Casimir bounds for Cu₆Ni₆ as a 12-site fragment of the square lattice

Sites 1, 5, 6, 9, 10, 11 are Cu²⁺ (s = 1/2); sites 2, 3, 4, 7, 8, 12 are Ni²⁺ (s = 1). H = Σ J Sᵢ·Sⱼ over 14 bonds (model values, cm⁻¹):
J = 60 on 1–2, 4–5, 8–9, 11–12
J = 10 on 3–4, 3–7, 4–8, 7–8
J = −10 on 1–6, 5–6, 5–9, 6–10, 9–10, 10–11
Bound E₀, the lowest of its 46,656 energies, by splitting H into solvable pieces.

Bounds are rounded outwards (lower ones down, upper ones up). Gaps, the slack and its shares come from the printed numbers.

If H is a sum of pieces, E₀ is at least the sum of their lowest eigenvalues. S(A) sums the spins on the sites A, so S(A)² = Σ s(s+1) + 2Σ Sᵢ·Sⱼ. Two such spins of sizes a and b, coupled to c (written a ⊗ b → c), have S(A)·S(B) = [c(c+1) − a(a+1) − b(b+1)]/2. Images are under (1 11)(2 12)(3 7)(4 8)(5 9)(6 10).

Minimizing each bond, E₀ ≥ −4×60×(1/2)×(1 + 1) − 6×10×(1/2)×(1/2) − 4×10×1×(1 + 1) = −335. That would need S₄·S(3,5,8) = −2×2 − 1 = −5, below its minimum −3.5.

A star is a site with some of its neighbours. A linear program shares the couplings among stars:
  5 S₄·S(3,5,8) ≥ −5×1×(5/2 + 1) = −17.5; likewise S₈·S(4,7,9)
  5 S₃·S(4,7) ≥ −5×1×(2 + 1) = −15; likewise S₇·S(3,8)
  60 S₁·S₂ ≥ −60×(1/2)×(1 + 1) = −60; likewise S₁₁·S₁₂
  −10 S₁·S₆ ≥ −10×(1/2)×(1/2) = −2.5; likewise S₁₀·S₁₁
  55 S₄·S₅ ≥ −55×(1/2)×(1 + 1) = −55; likewise S₈·S₉
  −10 S₅·S₆ ≥ −10×(1/2)×(1/2) = −2.5; likewise S₉·S₁₀
  −10 S₅·S₉ ≥ −10×(1/2)×(1/2) = −2.5
  −10 S₆·S₁₀ ≥ −10×(1/2)×(1/2) = −2.5
Pairs in several pieces get their full J: 2×5 = 10 on 3–4, 3–7, 4–8; 55 + 5 = 60 on 4–5 (and pairs equivalent by symmetry). So E₀ ≥ −2×17.5 − 2×15 − 2×60 − 2×2.5 − 2×55 − 2×2.5 − 2.5 − 2.5 = −310. Bicliques such as S(3,8)·S(4,7) gain nothing.

S(A)², S(B)² and S(A)·S(B) commute, so mixed pieces are solvable too, bonded or not:
  −5 S₅·S(3,7,8,9) + 2.5 S(3,7,8,9)² is least at 1/2 ⊗ 1/2 → 1: −5×0.25 + 2.5×0.75 = 0.625 [2 images]
  5 S(3,8)·S(4,5) − 2.5 S(3,8)² + 27.5 S(4,5)² is least at 2 ⊗ 1/2 → 3/2: 5×(−1.5) − 2.5×6 + 27.5×0.75 = −1.875 [2 images]
  60 S₁·S₂ ≥ −60×(1/2)×(1 + 1) = −60; likewise S₁₁·S₁₂
  −10 S₁·S₆ ≥ −10×(1/2)×(1/2) = −2.5; likewise S₁₀·S₁₁
  −5 S₃·S₅ ≥ −5×1×(1/2) = −2.5; likewise S₇·S₉
  −10 S₅·S₆ ≥ −10×(1/2)×(1/2) = −2.5; likewise S₉·S₁₀
  −10 S₆·S₁₀ ≥ −10×(1/2)×(1/2) = −2.5
Pairs in several pieces get their full J: 2×5 = 10 on 3–4, 3–7, 4–8; 2×5 − 2×5 = 0 on 3–5; 5 − 5 = 0 on 3–8, 3–9, 4–9; 55 + 5 = 60 on 4–5; −2×5 = −10 on 5–9 (and pairs equivalent by symmetry). Subtract the squares' s(s+1) terms, 60×0.75 + 60×2 = 165. So E₀ ≥ 2×0.625 − 2×1.875 − 2×60 − 2×2.5 − 2×2.5 − 2×2.5 − 2.5 − 165 = −305.

Any state's mean energy bounds E₀ from above. A collinear state with 2, 4, 7, 9, 10, 11 down frustrates 5–9, 6–10 and gives −4×30 − 4×10 − 4×2.5 + 2×2.5 = −165. In a coupled state Sᵢ acts as gᵢS(A) (projection theorem), with g = 1 at first. Joining A to B adds the energy K times the product S(A)·S(B), where K = Σ J gᵢgⱼ over the bonds between them:
  Align S(6,10) to 1: g = 1/2, inner bonds −10×0.25 = −2.5.
  S₄ with S₅, 1 ⊗ 1/2 → 1/2: product (0.75 − 2 − 0.75)/2 = −1, K = 60, energy −60; g scales by (2 − 1)/0.75 = 4/3 and −1/3.
  S₈ with S₉, 1 ⊗ 1/2 → 1/2: product (0.75 − 2 − 0.75)/2 = −1, K = 60, energy −60; g scales by (2 − 1)/0.75 = 4/3 and −1/3.
  S₁ with S₂, 1/2 ⊗ 1 → 1/2: product (0.75 − 0.75 − 2)/2 = −1, K = 60, energy −60; g scales by (0.75 − 1)/0.75 = −1/3 and 4/3.
  S₃ with S(8,9), 1 ⊗ 1/2 → 3/2: product (3.75 − 2 − 0.75)/2 = 0.5, K = 0, energy 0; g scales by (2 + 0.5)/3.75 = 2/3 and 1/3.
  S(1,2) with S(6,10), 1/2 ⊗ 1 → 1/2: product (0.75 − 0.75 − 2)/2 = −1, K = −10×(−1/3)×(1/2) = 5/3, energy −5/3; g scales by (0.75 − 1)/0.75 = −1/3 and 4/3.
  S(1,2,6,10) with S₁₂, 1/2 ⊗ 1 → 1/2: product (0.75 − 0.75 − 2)/2 = −1, K = 0, energy 0; g scales by (0.75 − 1)/0.75 = −1/3 and 4/3.
  S(1,2,6,10,12) with S₁₁, 1/2 ⊗ 1/2 → 0: product (0 − 0.75 − 0.75)/2 = −0.75, K = −10×(−2/9) + 60×(4/3) = 740/9, energy −185/3.
  S(4,5) with S₇, 1/2 ⊗ 1 → 3/2: product (3.75 − 0.75 − 2)/2 = 0.5, K = 0, energy 0; g scales by (0.75 + 0.5)/3.75 = 1/3 and 2/3.
  S(3,8,9) with S(4,5,7), 3/2 ⊗ 3/2 → 0: product (0 − 3.75 − 3.75)/2 = −3.75, K = 2×10×(4/9)×(2/3) + 10×(2/3)×(2/3) + 10×(4/9)×(4/9) − 10×(−1/9)×(−1/9) = 110/9, energy −275/6.
So E₀ ≤ −2.5 − 3×60 − 5/3 − 185/3 − 275/6 = −875/3, with S = 0.

method | certified E₀ | relative gap to −293.872
14 bonds | ≥ −335.00 | 14%
+ 28 stars | ≥ −310.00 | 5.5%
+ 3 bicliques | ≥ −310.00 | 5.5%
13 pieces as above | ≥ −305.00 | 3.8%
best mixed pieces found on pairs, ≤ 6 connected sites, stars or bicliques (0.4 s) | ≥ −303.66 | 3.3%
SDP, ⟨O†O⟩ ≥ 0 for O linear in the spins (36 moments, <0.1 s) | ≥ −394.91 | 34%
SDP, O quadratic (975 moments, 1 s) | ≥ −293.969 | 0.033%
collinear | ≤ −165.00 | 44%
coupled | ≤ −291.66 | 0.75%
matrix-product state (31 multiplets kept, S = 0, 0.7 s) | ≤ −293.872 | 0

Uncertified ⟨Sᵢ·Sⱼ⟩, averaged over images, in the matrix-product state (coupled state in brackets): −1.000 (−1.000) on 1–2, 0.220 (0.167) on 1–6, −1.179 (−1.111) on 3–4, −1.654 (−1.667) on 3–7, −0.990 (−1.000) on 4–5, −0.836 (−0.741) on 4–8, 0.048 (0.000) on 5–6, −0.070 (−0.046) on 5–9, 0.205 (0.250) on 6–10. The last split's slack, −293.872 + 305 = 11.128, divides among its pieces by how far their means in that state (from unrounded correlations) exceed their minima:
piece | mean | minimum | share with images
5 S(3,8)·S(4,5) − 2.5 S(3,8)² + 27.5 S(4,5)² | 0.23 | −1.875 | 38%
−10 S₅·S₆ | −0.48 | −2.5 | 36%
−5 S₃·S₅ | −1.72 | −2.5 | 14%
−10 S₁·S₆ | −2.20 | −2.5 | 5%
−10 S₆·S₁₀ | −2.05 | −2.5 | 4%
−5 S₅·S(3,7,8,9) + 2.5 S(3,7,8,9)² | 0.73 | 0.625 | 2%
60 S₁·S₂ | −59.979 | −60 | <0.5%
Rounding makes the shares total 99%.